Glauber dynamics of the Ising model with mixed couplings on the tetragonal lattice

Every site of the tetragonal lattice (each site has 4 in-plane bonds and 2 interlayer bonds) has a spin + or −. A configuration's weight has a factor 3/4 per in-plane bond with equal spins and 6/5 per interlayer bond with equal spins. At rate 1 each site is redrawn given the rest. Bound the generator's least nonzero decay rate Δ, for all large periodic systems whose sides are multiples of 6 cells.

All bounds and ranges are rounded outwards (lower limits down, upper ones up). The percentage width comes from the printed bounds.

Dobrushin's bound. A one-site difference between two coupled copies heals at rate 1. It spreads to a neighbour no faster than its influence, the total variation by which it changes that neighbour's law. So Δ ≥ 1 − Σ influence. Throughout, outside neighbours are treated as independent, even if shared or adjacent, which only adds cases. A site's law, as one neighbour (the partner) changes, with one row for each value of its odds:
other neighbours | odds +:− without the partner | P(+) if the partner is +, − | influence (decimals rounded up)
in-plane bond (largest only):
in-plane +++, interlayer ++ | 243:400 | 729/2329, 81/181 | 0.1346
in-plane ++−, interlayer ++ | 27:25 | 81/181, 36/61 | 0.1427
in-plane ++−, interlayer +− | 3:4 | 9/25, 1/2 | 7/50
in-plane ++−, interlayer −− | 25:48 | 25/89, 25/61 | 700/5429
in-plane +−−, interlayer ++ | 48:25 | 36/61, 64/89 | 700/5429
in-plane +−−, interlayer +− | 4:3 | 1/2, 16/25 | 7/50
in-plane +−−, interlayer −− | 25:27 | 25/61, 100/181 | 0.1427
in-plane −−−, interlayer −− | 400:243 | 100/181, 1600/2329 | 0.1346
interlayer bond (largest only):
in-plane ++++, interlayer + | 243:640 | 729/2329, 81/337 | 0.0727
in-plane +++−, interlayer + | 27:40 | 81/181, 9/25 | 396/4525
in-plane +++−, interlayer − | 15:32 | 9/25, 25/89 | 176/2225
in-plane ++−−, interlayer + | 6:5 | 36/61, 1/2 | 11/122
in-plane ++−−, interlayer − | 5:6 | 1/2, 25/61 | 11/122
in-plane +−−−, interlayer + | 32:15 | 64/89, 16/25 | 176/2225
in-plane +−−−, interlayer − | 40:27 | 16/25, 100/181 | 396/4525
in-plane −−−−, interlayer − | 640:243 | 256/337, 1600/2329 | 0.0727
With the largest influences rounded up, 1 − (4·0.1427 + 2·11/122) gives Δ ≥ 0.248.

Pairs. Minus the generator is a sum H of projectors hₓ = 1 − (conditional average over site x), which commute unless adjacent, so H² ≥ H + Σ{h,h′} over bonds. Also {h,h′} ≥ −c(h + h′), with c the two sites' maximal correlation given the rest. The largest distinct values:
bond | their odds without each other | joint weights | c²
in-plane | 27:25, 27:25 | [[729,900], [900,625]] | 354375²/(1629·1525·1629·1525) = 0.02035
interlayer | 6:5, 6:5 | [[36,25], [25,25]] | 275²/(61·50·61·50) = 121/14884
So the largest c on each bond equals the largest influence, and this gains nothing on Dobrushin.

The coefficient of h may depend on the other sites, which h leaves alone. An exact check shows {h,h′} + ah + a′h′ ≥ 0 with these a, listed by the site's odds without its partner, for partner +, −:
interlayer bond: 243:640 → 0.073, 0.075; 512:135 → 0.063, 0.06; 640:243 → 0.075, 0.073; 135:512 → 0.06, 0.063; 27:40 → 0.089, 0.087; 32:15 → 0.083, 0.078; 40:27 → 0.087, 0.089; 15:32 → 0.078, 0.083; 6:5 → 0.093, 0.089; 5:6 → 0.089, 0.093
in-plane bond: 243:400 → 0.144, 0.13; 256:75 → 0.09, 0.148; 400:243 → 0.13, 0.144; 27:64 → 0.146, 0.11; 75:256 → 0.148, 0.09; 48:25 → 0.117, 0.155; 64:27 → 0.11, 0.146; 27:25 → 0.137, 0.15; 3:4 → 0.148, 0.135; 25:48 → 0.155, 0.117; 4:3 → 0.135, 0.148; 25:27 → 0.15, 0.137
Over its bonds, a site's a add up, for example, to 2·0.089 + 0.13 + 3·0.137 = 0.719 amid in-plane +++−, interlayer ++; 0.087 + 0.078 + 0.11 + 3·0.148 = 0.719 amid in-plane +++−, interlayer +−; 2·0.093 + 2·0.117 + 2·0.15 = 0.72 amid in-plane ++−−, interlayer ++; 0.089 + 0.089 + 2·0.135 + 2·0.135 = 0.718 amid in-plane ++−−, interlayer +−; 2·0.093 + 2·0.117 + 2·0.15 = 0.72 amid in-plane ++−−, interlayer −−; 0.078 + 0.087 + 0.11 + 3·0.148 = 0.719 amid in-plane +−−−, interlayer +−; 2·0.089 + 0.13 + 3·0.137 = 0.719 amid in-plane +−−−, interlayer −−; 2·0.073 + 4·0.144 = 0.722 amid in-plane −−−−, interlayer −−. The largest possible sum is 0.722, so Δ ≥ 0.278.

Clusters. A semidefinite program shares the products in H² among the bonds and the connected sets of k sites, so that each set's Σb{h,h′} + Σah is ≥ 0 for every boundary. Then Δ ≥ 1 − Σa, summed over the sets that contain a site.
k | shapes | boundary cases | Δ ≥ (each a constant) | Δ ≥ (each a depends on the neighbours) | unknowns in the latter | seconds
2 | 2 | 133 | 0.249 | 0.283 | 44 | 0.07
3 | 3 | 2070 | 0.255 | 0.291 | 213 | 3
Without the positive products of non-neighbours, k = 3 gives 0.289.

Upper bound. Δ ≤ ⟨H²⟩/⟨H⟩ for any test function. Take Σεₓuₓ, with u = 1, −1 on +, − and ε changing sign across in-plane bonds only. With dₓ = hₓuₓ, the ratio is 1 + 2Σ_bonds Re(ε*ε′)⟨dd′⟩/Σ_sites |ε|²⟨d²⟩. Each average lies between its extremes over all boundary conditions of a surrounding patch:
patch | ⟨d²⟩ | ⟨dd′⟩ in-plane | ⟨dd′⟩ interlayer | Δ ≤
12 sites (0.03 s) | 0.822 to 0.925 | 0.101 to 0.125 | −0.0789 to −0.062 | 0.430
14 sites (0.04 s) | 0.833 to 0.921 | 0.102 to 0.125 | −0.0786 to −0.0633 | 0.420
20 sites (1 s) | 0.859 to 0.911 | 0.106 to 0.123 | −0.0772 to −0.0664 | 0.389
Per cell, the last is 1 + (−4·0.106 − 2·0.0664)/(0.911). So 0.291 ≤ Δ ≤ 0.389, a width of 25% of the upper bound.